Proving Temple's hypothesis for ¹A₁, ³B₂ and ¹B₂ in He₅⁸⁺ (twisted bow tie, R = 1.25 bohr)

Two electrons move in the continuum around fixed nuclei: the equilateral triangles He(1)–He(2)–He(3) and He(1)–He(4)–He(5), of side R, point in opposite directions from He(1), in perpendicular planes, where R = 1.25. In atomic units Ĥ = h₁ + h₂ + 1/r₁₂, with h = −∇²/2 − 2/r_He(1) − 2/r_He(2) − 2/r_He(3) − 2/r_He(4) − 2/r_He(5). Energies omit the nuclear repulsion, 6·4/1.25 + 4·4/2.3385 ≈ 26.042. The point group is D2d, with He(1) at (0, 0, 0) and He(2) at (0.44, −0.44, 1.08) and the others placed by symmetry. In each of the sectors ¹A₁ (totally symmetric), ³B₂ (transforming like z) and ¹B₂, the levels are E₀ ≤ E₁ ≤ …, with each multiplet counted once. How much repulsion must a bound on E₁ keep for Temple's inequality to bound E₀?

Bounds are rounded outwards (lower ones and ρ down, upper ones up). Gaps and widths come from the printed numbers, and the gaps are rounded up.

For a normalized ψ of K symmetrized correlated Gaussians, λ = ⟨Ĥ⟩ is an upper bound and r = (Ĥ − λ)ψ is the residual. If λ < ρ ≤ E₁, then (Ĥ − E₀)(Ĥ − ρ) ≥ 0, which gives Temple's E₀ ≥ λ − ‖r‖²/(ρ − λ). Even with half its kinetic energy, h is certified to stay above −11.3. So with T the electrons' kinetic energy and any s > 0, Ĥ + c ≥ (T + s)/2 for c = 22.6 + s/2. Dividing the product by Ĥ + c discounts the residual's short wavelengths, and gives the weighted bound E₀ ≥ λ − μ(ρ + c)/(ρ − λ) for a certified μ ≥ 2⟨r|(T + s)⁻¹|r⟩. Both norms are rounded up far enough to cover the rounding of λ.

The states of h below −2.27 are counted by the eigenvalues above 1 of its Birman–Schwinger kernel. Expanding that in 1925 Sturmians, with a bound on the rest, shows that eigenvalue number 28 is at most 0.985, so there are only 27: 6×a₁ + 6×b₂ + 6×e + 2×b₁ + a₂. Gaussian orbitals |i⟩ approximate those, and a₁ + b₂ more, marked °, allow for correlation. Bounds on their residuals prove h ≥ Σ eᵢ|i⟩⟨i| − 2.27(1 − P), where P projects on all 29. These are the main ones used below, with their radius about the centre of charge, their mean inverse distance from each kind of centre (which shows where they sit) and their e:

orbital | √⟨r²⟩ | ⟨1/r_He(1)⟩ | ⟨1/r_He(2)⟩ | e
1a₁ | 0.858 | 1.91 | 0.87 | −8.545
1b₂ | 1.26 | 0.92 | 1.02 | −7.342
2a₁ | 1.31 | 1.42 | 0.94 | −6.162
1e | 1.33 | 0.87 | 0.95 | −6.120
2e | 1.4 | 0.85 | 0.74 | −4.804
3a₁ | 1.7 | 0.81 | 0.60 | −4.247
2b₂ | 1.9 | 0.78 | 0.65 | −3.902
4a₁ | 2.3 | 0.61 | 0.57 | −3.347
4b₂ | 2.1 | 0.56 | 0.57 | −3.180
5b₂ | 2.9 | 0.54 | 0.48 | −2.475
7b₂° | 2.4 | 0.89 | 0.84 | −1.419

Without repulsion a configuration has its bare energy, the sum of its e. A state with an electron outside P is only known to lie above −8.545 − 2.27 = −10.815, a ceiling on every bound from these orbitals. Bazley's projection restores part of the repulsion: by Cauchy–Schwarz, 1/r₁₂ is at least the operator that is (Q r₁₂ Q)⁻¹ on a set Q of configurations and 0 elsewhere, so that replacement lowers every level. A bound is set either by an eigenvalue of the matrix inside Q or by something left outside. Q starts from the lowest two configurations. Each later step adds the lowest one outside if that holds the bound down, and otherwise the one that gains most at that step. The first few give a certificate: with their bare energies D on a diagonal and a rounded matrix M ≥ Q r₁₂ Q, completing squares in D + M⁻¹ − x leaves as many negative ones as there are eigenvalues below x. That is done with the exact M⁻¹ and shown rounded, without terms under 0.0005, and rounding M and x can leave it a little below the table's row for the same configurations. The conclusions use each table's last row, and not these short certificates. Each table also shows how far below λ the two bounds on E₀ fall with that ρ, rounded up.

¹A₁ has 7·8/2 (a₁⊗a₁) + 7·8/2 (b₂⊗b₂) + 6·7/2 (e⊗e) + 2·3/2 (b₁⊗b₁) + 1·2/2 (a₂⊗a₂) = 81 configurations. With K = 128 (86 s), λ = −15.980889, ‖r‖² = 0.299, s = 5, c = 25.1 and μ = 3.19×10⁻⁵.

added to Q | its bare energy | ρ set by | ρ | ρ − λ | Temple gap | weighted gap
nothing |  | 1a₁ 2a₁ | −14.707 | 1.273889 | 0.235 | 0.000261
(1a₁)² | −8.545 − 8.545 = −17.090 | 1a₁ 2a₁ | −14.707 | 1.273889 | 0.235 | 0.000261
1a₁ 2a₁ | −8.545 − 6.162 = −14.707 | (1b₂)² | −14.684 | 1.296889 | 0.231 | 0.000257
(1b₂)² | −7.342 − 7.342 = −14.684 | Q's matrix | −14.109 | 1.871889 | 0.160 | 0.000188
(2a₁)² | −6.162 − 6.162 = −12.324 | Q's matrix | −14.070 | 1.910889 | 0.157 | 0.000185
1b₂ 2b₂ | −7.342 − 3.902 = −11.244 | Q's matrix | −14.057 | 1.923889 | 0.156 | 0.000184
1a₁ 3a₁ | −8.545 − 4.247 = −12.792 | Q's matrix | −14.052 | 1.928889 | 0.156 | 0.000183
all 81 |  | Q's matrix | −14.014 | 1.966889 | 0.153 | 0.000180

Dropping the repulsion already gives ρ > λ. For the first three, with x = −14.109:

rows of M | rows of M⁻¹, to four decimals | diagonal of D + M⁻¹ − x
1.098  −0.340  0.261 | 1.0030  0.2188  −0.1033 | −1.9780
−0.340  1.352  −0.438 | 0.2188  0.8590  0.1986 | 0.2610
0.261  −0.438  1.607 | −0.1033  0.1986  0.6932 | 0.1182

The quadratic form is about −1.978(v₁ − 0.111v₂ + 0.052v₃)² + 0.285(v₂ + 0.656v₃)² + 0.0007v₃². Outside Q nothing is below 1a₁ 3a₁ at −12.792, so E₁ ≥ −14.109.

³B₂ has 7·7 (a₁⊗b₂) + 6·5/2 (e⊗e) + 2·1 (b₁⊗a₂) = 66 configurations. With K = 128 (87 s), λ = −15.212692, ‖r‖² = 0.199, s = 5, c = 25.1 and μ = 2.13×10⁻⁵.

added to Q | its bare energy | ρ set by | ρ | ρ − λ | Temple gap | weighted gap
nothing |  | 1b₂ 2a₁ | −13.504 | 1.708692 | 0.117 | 0.000145
1a₁ 1b₂ | −8.545 − 7.342 = −15.887 | 1b₂ 2a₁ | −13.504 | 1.708692 | 0.117 | 0.000145
1b₂ 2a₁ | −7.342 − 6.162 = −13.504 | Q's matrix | −12.967 | 2.245692 | 0.0887 | 0.000116
2a₁ 2b₂ | −6.162 − 3.902 = −10.064 | Q's matrix | −12.941 | 2.271692 | 0.0876 | 0.000115
2a₁ 5b₂ | −6.162 − 2.475 = −8.637 | Q's matrix | −12.936 | 2.276692 | 0.0875 | 0.000114
2a₁ 7b₂° | −6.162 − 1.419 = −7.581 | Q's matrix | −12.932 | 2.280692 | 0.0873 | 0.000114
1b₂ 4a₁ | −7.342 − 3.347 = −10.689 | Q's matrix | −12.928 | 2.284692 | 0.0872 | 0.000114
all 66 |  | Q's matrix | −12.913 | 2.299692 | 0.0866 | 0.000113

Dropping the repulsion already gives ρ > λ. For the first three, with x = −12.942:

rows of M | rows of M⁻¹, to four decimals | diagonal of D + M⁻¹ − x
1.671  −0.462  −0.075 | 0.6448  0.1589  0.0534 | −2.3002
−0.462  2.023  −0.443 | 0.1589  0.5560  0.1161 | −0.0060
−0.075  −0.443  2.224 | 0.0534  0.1161  0.4746 | 3.3526

The quadratic form is about 3.353(v₃ + 0.016v₁ + 0.035v₂)² − 2.301(v₁ − 0.068v₂)² + 0.0007v₂². Outside Q nothing is below 1a₁ 2b₂ at −12.447, so E₁ ≥ −12.942, against the table's −12.941.

¹B₂ has 7·7 (a₁⊗b₂) + 6·7/2 (e⊗e) + 2·1 (b₁⊗a₂) = 72 configurations. With K = 128 (82 s), λ = −14.843733, ‖r‖² = 0.297, s = 5, c = 25.1 and μ = 4.63×10⁻⁵.

added to Q | its bare energy | ρ set by | ρ | ρ − λ | Temple gap | weighted gap
nothing |  | 1b₂ 2a₁ | −13.504 | 1.339733 | 0.222 | 0.000401
1a₁ 1b₂ | −8.545 − 7.342 = −15.887 | 1b₂ 2a₁ | −13.504 | 1.339733 | 0.222 | 0.000401
1b₂ 2a₁ | −7.342 − 6.162 = −13.504 | Q's matrix | −12.682 | 2.161733 | 0.138 | 0.000266
1b₂ 4a₁ | −7.342 − 3.347 = −10.689 | Q's matrix | −12.672 | 2.171733 | 0.137 | 0.000265
(1e)² | −6.120 − 6.120 = −12.240 | Q's matrix | −12.665 | 2.178733 | 0.137 | 0.000265
1e 2e | −6.120 − 4.804 = −10.924 | Q's matrix | −12.658 | 2.185733 | 0.136 | 0.000264
2a₁ 4b₂ | −6.162 − 3.180 = −9.342 | Q's matrix | −12.652 | 2.191733 | 0.136 | 0.000263
all 72 |  | Q's matrix | −12.614 | 2.229733 | 0.134 | 0.000260

Dropping the repulsion already gives ρ > λ. For the first three, with x = −12.673:

rows of M | rows of M⁻¹, to four decimals | diagonal of D + M⁻¹ − x
1.149  −0.158  −0.017 | 0.8864  0.1150  0.0160 | −2.3276
−0.158  1.247  −0.207 | 0.1150  0.8283  0.0713 | −0.0027
−0.017  −0.207  2.433 | 0.0160  0.0713  0.4172 | 2.4012

The quadratic form is about 2.401(v₃ + 0.007v₁ + 0.030v₂)² − 2.328(v₁ − 0.049v₂)² + 0.0008v₂². Outside Q nothing is below 1a₁ 2b₂ at −12.447, so E₁ ≥ −12.673, against the table's −12.672.

Below, E₀ is enclosed by λ and the smallest gap. Separate Ritz calculations bound E₁ from above. The width of E₀'s enclosure is given relative to the ionization energy (the ion's ground energy, from a separate trial function, less this level's upper bound: −8.540 + 15.980 = 7.440 for ¹A₁, −8.540 + 15.212 = 6.672 for ³B₂, −8.540 + 14.843 = 6.303 for ¹B₂).

sector | leading configurations of E₀ → E₁ (uncertified) | E₀ | width | E₁ | E₁ − E₀
¹A₁ | (1a₁)² (96%) → (1b₂)² (73%) | [−15.981069, −15.980889] | 0.0024% | [−14.014, −13.953] | [1.966, 2.029]
³B₂ | 1a₁ 1b₂ (99%) → 1b₂ 2a₁ (99%) | [−15.212805, −15.212692] | 0.0017% | [−12.913, −12.876] | [2.299, 2.337]
¹B₂ | 1a₁ 1b₂ (98%) → 1b₂ 2a₁ (93%) | [−14.843993, −14.843733] | 0.0041% | [−12.614, −12.508] | [2.229, 2.336]

The second Ritz value of ψ's Gaussians, −13.947 in ¹A₁ and −12.872 in ³B₂, is above E₁ and would be a false ρ. The lowest triplet is ³B₂, as the same methods give ³A₁ ≥ −13.994, ³E ≥ −13.985, ³A₂ ≥ −11.741 and at least −11.714 in every other sector.